Eight quantum particles joined as a tree with three leaves: bounds from springs

Eight distinguishable particles of mass 1 move in the three-dimensional continuum at zero total momentum. They are bonded along 12, 13, 25, 28, 34, 56, 67, and H = Σpᵢ²/2mᵢ + Σ_bonds v(r), with ħ = 1. Bound the ground-state energy E for v = ln r and v = r⁴.

Bounds are rounded outwards (lower ones down, upper ones up), and the constants in their formulas in the safe direction. Percentages come from the printed numbers.

If the kinetic energy is at least Σap², with each p conjugate to its bond, then E is at least the sum of the lowest levels e(a) of ap² + v. The naive split divides each particle's 1/2m equally among its bonds. Any springs kr²/2 on the bonds give a split that wastes nothing: if their ground state has ⟨r²⟩ = (3/2)D on a bond, then a = kD²/2 and p = Σₗ⟨rₗ·r⟩pₗ/⟨r²⟩ (optimized Hall–Post). In the tables D, a and e are rounded down in turn, and sums count each bond of a row. For k = 1 the normal modes' z = ω² solve (z³ − 5z² + 6z − 1)(z⁴ − 9z³ + 26z² − 27z + 8) = 0, and are 0.198, 0.492, 1.32, 1.55, 2.83, 3.25, 4.36, so Σω = ΣD ≈ 9.11.
bonds | naive a | D | a
12, 25 | 1/4 + 1/6 = 5/12 | 1.24644 | 0.77680
13, 56 | 1/4 + 1/4 = 1/2 | 1.29011 | 0.83219
28 | 1/6 + 1/2 = 2/3 | 1.32518 | 0.87805
34, 67 | 1/4 + 1/2 = 3/4 | 1.35770 | 0.92167

For v = ln r, scaling gives e(a) ≥ 1.04433 + (ln a)/2. The best springs obey k ∝ 1/D, solved by iteration (0.06 s) and rounded.
bond | naive e | e at k = 1 | tuned k | D | a | e
12 (×2) | 0.6065 | 0.91804 | 1 | 1.25154 | 0.78317 | 0.92212
13 (×2) | 0.6977 | 0.95248 | 0.94 | 1.33118 | 0.83285 | 0.95287
28 | 0.8415 | 0.97930 | 0.9 | 1.39214 | 0.87212 | 0.97591
34 (×2) | 0.9004 | 1.00354 | 0.85 | 1.46878 | 0.91685 | 1.00092
Summing over bonds gives E ≥ 5.2507 (naive), 6.72742 (k = 1) and 6.72773 (tuned k). Parabolas α + 0.284 kr²/2 that touch v lie above it, so envelope theory gives Σα + (3/2)Σω ≤ 1.1829 + 13.1334 × √0.284, and E ≤ 8.1820. A Gaussian with variances sD has ⟨H⟩ ≤ 3.2834/s + 3.5 ln s + 3.6141, so E ≤ 6.8906 at s = 0.938. Write it as exp(−ρ²/4s). Any function of this hyperradius ρ sees at most −0.62541∇² + 7 ln ρ − 6.8724 in 21 dimensions, the operator that reproduces those terms, so E ≤ 6.8628. On a tree, a product of two-body ground states has no cross terms, so E ≤ 7 e(1) ≤ 7.3104, as e(1) ≤ 1.04434.
Thus 6.72773 ≤ E ≤ 6.8628. Relative to ⟨T⟩ = 3.5, the three splits fall short by 46%, 3.9% and 3.9%, and the envelope misses by 38%. Tuning the springs closes under 1% of the gap left at k = 1.

For v = r⁴, scaling gives e(a) ≥ 3.79967 a^(2/3). The best springs obey k ∝ D, solved by iteration (0.06 s) and rounded.
bond | naive e | e at k = 1 | tuned k | D | a | e
12 (×2) | 2.119 | 3.21084 | 0.94 | 1.28321 | 0.77391 | 3.20287
13 (×2) | 2.393 | 3.36171 | 0.97 | 1.31026 | 0.83263 | 3.36289
28 | 2.899 | 3.48411 | 0.98 | 1.34038 | 0.88034 | 3.49016
34 (×2) | 3.136 | 3.59856 | 1 | 1.35879 | 0.92315 | 3.60241
Summing over bonds gives E ≥ 18.195 (naive), 23.82633 (k = 1) and 23.82650 (tuned k). Parabolas α + 4.05 kr²/2 that touch v lie below it, so envelope theory gives Σα + (3/2)Σω ≥ −6.776 + 13.478 × √4.05, and E ≥ 20.347. A Gaussian with variances sD has ⟨H⟩ ≤ 3.3696/s + 183.25 s², so E ≤ 24.128 at s = 0.209. Functions of its hyperradius see at most −0.64183∇² + 0.37940 ρ⁴ in 21 dimensions, so E ≤ 24.058. On a tree, a product of two-body ground states has no cross terms, so E ≤ 7 e(1) ≤ 26.598, as e(1) ≤ 3.79968.
Thus 23.82650 ≤ E ≤ 24.058. Relative to the best upper bound, the three splits fall short by 24%, 0.96% and 0.96%, and the envelope misses by 15%. Tuning the springs closes under 1% of the gap left at k = 1.